Temple's bound for an excited level of Be₂H₅¹²⁺ as a piece of the triangular lattice

Nuclei 1–7, of charges 4, 1, 1, 1, 1, 4, 1, are fixed in the xy plane at (0,1), (0,3), (1,0), (1,2), (3,2), (4,1) and (5,2), with x in units of 0.3 and y in units of 0.3√3. An electron in ℝ³, at distances r₁, …, r₇ from them, has H = −½Δ − 4/r₁ − 1/r₂ − 1/r₃ − 1/r₄ − 1/r₅ − 4/r₆ − 1/r₇ in atomic units. We enclose the lowest level E that transforms like z under Cs, about the centroid, from a trial function's mean ⟨H⟩ and variance σ².

Bounds are rounded outwards (lower ones down, upper ones up), and gaps come from the printed numbers. Each basis's ⟨H⟩ and Eckart's numerator are rounded up, and ρ and Eckart's denominator down.

The point group is Cs, and no two sites are equivalent. The distances, which the sums use unrounded, are
site | to 1 | to 2 | to 3 | to 4 | to 5 | to 6 | to 7 | others' charge/distance, summed
1 | 0 | 1.04 | 0.6 | 0.6 | 1.04 | 1.2 | 1.59 | 9.22
2 | 1.04 | 0 | 1.59 | 0.6 | 1.04 | 1.59 | 1.59 | 10.3
3 | 0.6 | 1.59 | 0 | 1.04 | 1.2 | 1.04 | 1.59 | 13.6
4 | 0.6 | 0.6 | 1.04 | 0 | 0.6 | 1.04 | 1.2 | 15.6
5 | 1.04 | 1.04 | 1.2 | 0.6 | 0 | 0.6 | 0.6 | 15.6
6 | 1.2 | 1.59 | 1.04 | 1.04 | 0.6 | 0 | 0.6 | 9.22
7 | 1.59 | 1.59 | 1.59 | 1.2 | 0.6 | 0.6 | 0 | 12.9

All trial functions below have E's symmetry. If ρ is at most the next level of that symmetry, then ⟨(H−E)(H−ρ)⟩ ≥ 0, so E ≥ ⟨H⟩ − σ²/(ρ − ⟨H⟩) once ⟨H⟩ < ρ. Birman–Schwinger with N Sturmian shells on each of the 7 sites and a bounded tail certifies these floors under the first three such levels:
N | lowest | second | third | time
2 | −13.0 | −12.6 | −10.5 | 70 ms
4 | −10.3 | −8.41 | −7.10 | 60 ms
6 | −10.1 | −8.01 | −6.93 | 0.2 s
8 | −10.1 | −7.96 | −6.92 | 0.5 s
10 | −10.08 | −7.943 | −6.911 | 2.6 s
So take ρ = −7.95.

Now give each site Gaussians with exponents 0.08×2.5ʲ, j = 0–16 for p, 0–7 for d and 2–5 for f, and keep their combinations of that symmetry; the interval integrals take 67 s. Temple uses the Ritz vector, and Lehmann's bound is Temple's maximized over the basis, which grows in j or in angular momentum, whichever gives the smaller σ². The split is the percentage of σ² within 0.04 of a site, from 0.04 to 0.4, and beyond 0.4 (uncertified).
basis | size | ⟨H⟩ | σ² ≤ | split | Temple | Lehmann | its gap/(−E)
p, j≤4 | 35 | −9.905 | 2.34 | 1/47/52 | −11.11 | −10.92 | 10%
pd, j≤4 | 105 | −10.037 | 1.25 | 1/75/24 | −10.64 | −10.57 | 5.3%
pd, j≤6 | 147 | −10.0673 | 0.214 | 8/55/37 | −10.169 | −10.163 | 0.95%
pd, j≤8 | 175 | −10.0677 | 0.101 | 6/17/77 | −10.116 | −10.111 | 0.43%
pdf, j≤8 | 259 | −10.07114 | 0.0150 | 46/25/29 | −10.0783 | −10.0779 | 0.067%
pdf, j≤11 | 280 | −10.07114 | 0.00539 | 3/17/80 | −10.0737 | −10.0734 | 0.022%
pdf, j≤16 | 315 | −10.07114 | 0.00524 | 1/17/82 | −10.0737 | −10.0734 | 0.022%
In the last row Temple's bound is 0.00524/2.12 ≈ 0.0025 under ⟨H⟩, and beats the Sturmian floor −10.08.

Raising the top exponent from 122 to 1907 divides σ² by 2.8 and lifts Temple's bound by 0.0046, while the unrounded ⟨H⟩ moves by 5×10⁻⁶.

Leaving out some of the 315 functions moves the two unrounded bounds as follows:
left out | ⟨H⟩ rises by | Lehmann falls by
j>8 | 4.9×10⁻⁶ | 0.0045
exponents up to 0.2 | 1.1×10⁻⁵ | 5.3×10⁻⁵
d | 0.0063 | 0.077
f | 0.0033 | 0.032
those on {1} | 0.012 | 0.016
those on {2} | 6.8×10⁻⁵ | 0.0011
those on {3} | 0.00056 | 0.0072
those on {4} | 0.00050 | 0.0099
those on {5} | 0.00050 | 0.0091
those on {6} | 0.021 | 0.022
those on {7} | 0.00011 | 0.0017

The second level's floor from N = 2, −12.6, is under E itself and can't serve as ρ. With ρ = −8.41 from N = 4, Temple's last gap would be 0.0032 in place of 0.0025. Lehmann's method with two levels under ρ = −6.92 gives E ≥ −10.0726. Its floor for the second level of this symmetry, with the second Ritz value, puts that level in [−7.93539, −7.93458], which is [2.1357, 2.1381] above E. By Eckart's inequality, at most (⟨H⟩ − E)/(ρ − E) ≤ 0.0015/2.12 ≤ 0.00071 of the last Ritz vector's squared norm lies outside the true state. Altogether −10.0726 ≤ E ≤ −10.07114.